Three-index conditions on a few orbitals: OCCHO, (9e, 7o)

The model geometry is planar Cs, with these bond lengths in Å: C1–O1 1.15; C1–C2 1.40; C2–O2 1.26; C2–H 1.09. Angles: O1–C1–C2 180°, O2–C2–C1 119°, H–C2–C1 116°. H is the Coulomb Hamiltonian of 9 electrons in the 7 natural orbitals of a ²A″ CASSCF/def2-SVP solution, with 10 inner orbitals (10 a′) kept full. This finite model is defined by its integrals in double precision, and its lower bounds say nothing about the continuum.

Orbitals (Cs labels; main atomic weights):
1 (a′): σ(C1–O1, C1–C2); O1 2p 36%, O1 2s 20%, C1 2s 18%
2 (a″): π(C1–O1); O1 2p 52%, C1 2p 35%
3 (a″): π(C2–O2); C2 2p 41%, O2 2p 36%
4 (a′): in-plane π(C1–O1); O1 2p 68%, C1 2p 30%
5 (a″): π*(C–O); O2 2p 47%, C1 2p 27%
6 (a″): π*(C–O, C–C); C2 2p 37%, C1 2p 35%
7 (a′): in-plane π*(C1–O1); C1 2p 64%, O1 2p 30%

The determinant Φ with occupations |2222100⟩ and unpaired spins up lies at −225.7699 hartree. E is H's lowest doublet eigenvalue, in millihartree (mEh) from there, and −E will be called the correlation energy. On which orbitals must T1 and T2′ be imposed to mend the DQG lower bound?

Energy bounds are rounded outwards (lower ones down, upper ones up). The gaps and percentages that follow come from the printed numbers.

⟨H⟩ is linear in the one- and two-electron density matrices (the moments), so its minimum under conditions that every state obeys is a lower bound, here certified in interval arithmetic. The minimizing moments are called the optimum. With annihilators a, occupations n = a†a and their total N, ⟨B†B⟩ ≥ 0 for any linear combination B of monomials aa (D), a†a† (Q) or a†a (G). For aaa (T1) or a†aa (T2), the three-electron terms cancel in ⟨B†B + BB†⟩ ≥ 0. T2′ is ⟨B†B + CC†⟩ ≥ 0, where C is of type a†aa and B adds single annihilators to it. With S_z = S = 1/2, the sum rules are ⟨X(N↑ − 5)⟩ = ⟨X(N↓ − 4)⟩ = ⟨XS₊⟩ = 0 for X = 1 or a†a.

Full CI (248 ²A″ functions) gives a state Ψ with the leading weights |2222100⟩ 0.920, |2212110⟩ 0.026, |2220102⟩ 0.018, |2121111⟩ 0.0074, |2202120⟩ 0.0070, |2121201⟩ 0.0062 and occupations 1.997, 1.977, 1.949, 1.943, 1.012, 0.063, 0.060. Ψ proves E ≤ −94.270 and is numerically exact, so a lower bound's gap to that is its own slack. DQG gives E ≥ −99.42 in 0.5 s, a gap of 5.15 mEh, or 5.5% of the correlation energy.

Restricted to k orbitals, T1 and T2′ are matrices with one row for each operator, or C(2k,3) + 2k C(2k,2) + 2k rows. The DQG optimum, with (uncertified) occupations 1.996, 1.971, 1.946, 1.938, 1.014, 0.066, 0.071, violates them by over 10⁻⁵ on 5 of the 21 pairs, 25 of the 35 triples and 35 of the 35 quadruples of orbitals. An eigenvalue is the least value of a condition's mean square over B with coefficients of norm 1. Each line below adds the conditions on one of the most violated sets to DQG, or on all sets of a size at once, as separate matrices.
orbitals | rows | lowest eigenvalue | E ≥ | DQG gap closed
{1,4} | 32 | −0.00077 | −99.35 | 1.4%
{1,7} | 32 | −0.00066 | −99.30 | 2.3%
{4,6,7} | 116 | −0.0029 | −99.25 | 3.3%
{2,3,6} | 116 | −0.0025 | −99.25 | 3.3%
{3,5,6} | 116 | −0.0025 | −99.24 | 3.5%
{2,3,5,6} | 288 | −0.0074 | −97.63 | 35%
{2,4,6,7} | 288 | −0.0037 | −99.11 | 6.0%
{4,5,6,7} | 288 | −0.0036 | −99.07 | 6.8%
{3,4,6,7} | 288 | −0.0032 | −99.21 | 4.1%
all pairs | 672 | – | −99.30 | 2.3%
all triples | 4060 | – | −98.79 | 12%

Now grow the best of those quadruples, 2 [π(C1–O1)], 3 [π(C2–O2)], 5 [π*(C–O)] and 6 [π*(C–O, C–C)], by adding each time the orbital that exposes the lowest eigenvalue. The DQG optimum violates T1 on the set. For B = a₆↓a₅↓a₃↓ (braces are anticommutators), {B†, B} = n₃↓n₅↓n₆↓ + (1−n₃↓)(1−n₅↓)(1−n₆↓) = 1 − n₃↓ − n₅↓ − n₆↓ + n₃↓n₅↓ + n₃↓n₆↓ + n₅↓n₆↓ has the rounded mean 0.0000 in Ψ, but −0.0019 in that optimum.
The DQG optimum violates T2′ on the set. Take B₁ = a†₃↑a₆↓a₅↓, B₂ = a†₃↑a₅↓a₂↓ and B₃ = a†₃↑a₅↓a₃↓.
rounded mean of | Ψ | DQG
{B₁†, B₁} = (1−n₃↑)n₅↓n₆↓ + n₃↑(1−n₅↓)(1−n₆↓) = n₃↑ − n₃↑n₅↓ − n₃↑n₆↓ + n₅↓n₆↓ | 0.9431 | 0.9402
{B₂†, B₂} = n₂↓(1−n₃↑)n₅↓ + (1−n₂↓)n₃↑(1−n₅↓) | 0.0082 | 0.0062
{B₃†, B₃} = (1−n₃↑)n₃↓n₅↓ + n₃↑(1−n₃↓)(1−n₅↓) | 0.0074 | 0.0055
{B₁†, B₂} = −[(1−n₃↑)n₅↓ − n₃↑(1−n₅↓)]a†₆↓a₂↓ = (n₃↑ − n₅↓)a†₆↓a₂↓ | 0.0108 | 0.0065
{B₁†, B₃} = −[(1−n₃↑)n₅↓ − n₃↑(1−n₅↓)]a†₆↓a₃↓ = (n₃↑ − n₅↓)a†₆↓a₃↓ | −0.0650 | −0.0672
{B₂†, B₃} = [(1−n₃↑)n₅↓ − n₃↑(1−n₅↓)]a†₂↓a₃↓ = −(n₃↑ − n₅↓)a†₂↓a₃↓ | 0.0026 | 0.0042
For B = B₁ − 6B₂ + 10B₃, the last column gives ⟨B†B + BB†⟩ = 0.9402 + 36×0.0062 + 100×0.0055 − 12×0.0065 − 20×0.0672 − 120×0.0042 = −0.2126, against 0.2367 in Ψ. With 288 rows on {2,3,5,6} (1 s), E ≥ −97.63: 35% of the DQG gap is closed.

Adding orbital 1, 4 or 7 would expose an eigenvalue of −0.00086, −0.0016 or −0.0015, so 4 [in-plane π(C1–O1)] is next. With 580 rows on {2,3,4,5,6} (1.1 s), E ≥ −97.45: 38% of the DQG gap is closed.

Adding orbital 1 or 7 would expose an eigenvalue of −0.0012 or −0.0036, so 7 [in-plane π*(C1–O1)] is next. The previous optimum violates T1 on the enlarged set. Take B₁ = a₇↓a₅↓a₄↓ and B₂ = a₆↓a₅↓a₃↓.
rounded mean of | Ψ | optimum
{B₁†, B₁} = n₄↓n₅↓n₇↓ + (1−n₄↓)(1−n₅↓)(1−n₇↓) = 1 − n₄↓ − n₅↓ − n₇↓ + n₄↓n₅↓ + n₄↓n₇↓ + n₅↓n₇↓ | 0.0003 | 0.0004
{B₂†, B₂} = n₃↓n₅↓n₆↓ + (1−n₃↓)(1−n₅↓)(1−n₆↓) | 0.0000 | 0.0000
{B₁†, B₂} = [n₅↓ + (1−n₅↓)]a†₄↓a†₇↓a₆↓a₃↓ = a†₄↓a†₇↓a₆↓a₃↓ | 0.0001 | 0.0007
For B = B₁ − B₂, the last column gives ⟨B†B + BB†⟩ = 0.0004 + 0.0000 − 2×0.0007 = −0.0010, against 0.0001 in Ψ.
The previous optimum violates T2′ on the enlarged set. Take B₁ = a†₇↑a₇↓a₂↓ and B₂ = a†₆↑a₇↓a₄↓.
rounded mean of | Ψ | optimum
{B₁†, B₁} = n₂↓(1−n₇↑)n₇↓ + (1−n₂↓)n₇↑(1−n₇↓) = n₇↑ − n₂↓n₇↑ + n₂↓n₇↓ − n₇↑n₇↓ | 0.01086 | 0.01221
{B₂†, B₂} = n₄↓(1−n₆↑)n₇↓ + (1−n₄↓)n₆↑(1−n₇↓) | 0.00140 | 0.00013
{B₁†, B₂} = −[n₇↓ + (1−n₇↓)]a†₂↓a†₆↑a₇↑a₄↓ = −a†₂↓a†₆↑a₇↑a₄↓ | −0.00112 | −0.00204
In the last column the cross term's size exceeds the Cauchy–Schwarz limit √(0.01221×0.00013) = 0.00126. For B = B₁ + 5B₂, ⟨B†B + BB†⟩ = 0.01221 + 25×0.00013 − 10×0.00204 = −0.00494, against 0.03466 in Ψ. With 1,024 rows on {2,3,4,5,6,7} (2.4 s), E ≥ −95.799: 70% of the DQG gap is closed.

Orbital 1 [σ(C1–O1, C1–C2)] comes last. The previous optimum violates T1 on the enlarged set. Take B₁ = a₄↓a₄↑a₁↑, B₂ = a₇↓a₇↑a₁↑ and B₃ = a₇↓a₄↑a₁↑.
rounded mean of | Ψ | optimum
{B₁†, B₁} = n₁↑n₄↑n₄↓ + (1−n₁↑)(1−n₄↑)(1−n₄↓) = 1 − n₁↑ − n₄↑ − n₄↓ + n₁↑n₄↑ + n₁↑n₄↓ + n₄↑n₄↓ | 0.9605 | 0.9611
{B₂†, B₂} = n₁↑n₇↑n₇↓ + (1−n₁↑)(1−n₇↑)(1−n₇↓) | 0.0196 | 0.0185
{B₃†, B₃} = n₁↑n₄↑n₇↓ + (1−n₁↑)(1−n₄↑)(1−n₇↓) | 0.0084 | 0.0087
{B₁†, B₂} = [n₁↑ + (1−n₁↑)]a†₄↑a†₄↓a₇↓a₇↑ = a†₄↑a†₄↓a₇↓a₇↑ | −0.1330 | −0.1338
{B₁†, B₃} = [n₁↑n₄↑ − (1−n₁↑)(1−n₄↑)]a†₄↓a₇↓ = −(1 − n₁↑ − n₄↑)a†₄↓a₇↓ | 0.0017 | 0.0014
{B₂†, B₃} = [n₁↑n₇↓ − (1−n₁↑)(1−n₇↓)]a†₇↑a₄↑ = −(1 − n₁↑ − n₇↓)a†₇↑a₄↑ | −0.0023 | −0.0020
For B = B₁ + 7B₂ + B₃, the last column gives ⟨B†B + BB†⟩ = 0.9611 + 49×0.0185 + 0.0087 − 14×0.1338 + 2×0.0014 − 14×0.0020 = −0.0221, against 0.0385 in Ψ.
The previous optimum violates T2′ on the enlarged set. Take B₁ = a†₁↓a₇↑a₅↑ and B₂ = a†₁↓a₆↑a₁↑.
rounded mean of | Ψ | optimum
{B₁†, B₁} = (1−n₁↓)n₅↑n₇↑ + n₁↓(1−n₅↑)(1−n₇↑) = n₁↓ − n₁↓n₅↑ − n₁↓n₇↑ + n₅↑n₇↑ | 0.0194 | 0.0204
{B₂†, B₂} = n₁↑(1−n₁↓)n₆↑ + (1−n₁↑)n₁↓(1−n₆↑) | 0.0001 | −0.0002
{B₁†, B₂} = [(1−n₁↓) + n₁↓]a†₅↑a†₇↑a₆↑a₁↑ = a†₅↑a†₇↑a₆↑a₁↑ | −0.0014 | −0.0034
The last column's −0.0002 for B₂ is already impossible, and the cross term makes it worse. For B = B₁ + 4B₂, ⟨B†B + BB†⟩ = 0.0204 − 16×0.0002 − 8×0.0034 = −0.0100, against 0.0098 in Ψ. With 1,652 rows on {1,2,3,4,5,6,7} (6.6 s), E ≥ −94.541: 95% of the DQG gap is closed, and 0.271 mEh (0.29% of the correlation energy) is left.

Leaving one orbital out loses part of the full gain, from DQG to T1 and T2′ on all orbitals:
orbital | occupation in Ψ | E ≥ | share of the full gain lost
1 [σ(C1–O1, C1–C2)] | 1.997 | −95.799 | 26%
2 [π(C1–O1)] | 1.977 | −98.21 | 75%
3 [π(C2–O2)] | 1.949 | −97.93 | 69%
4 [in-plane π(C1–O1)] | 1.943 | −96.74 | 45%
5 [π*(C–O)] | 1.012 | −97.60 | 63%
6 [π*(C–O, C–C)] | 0.063 | −98.45 | 80%
7 [in-plane π*(C1–O1)] | 0.060 | −97.01 | 51%

So 6 of the 7 orbitals, with 62% of the rows, bring 74% of what all 7 gain.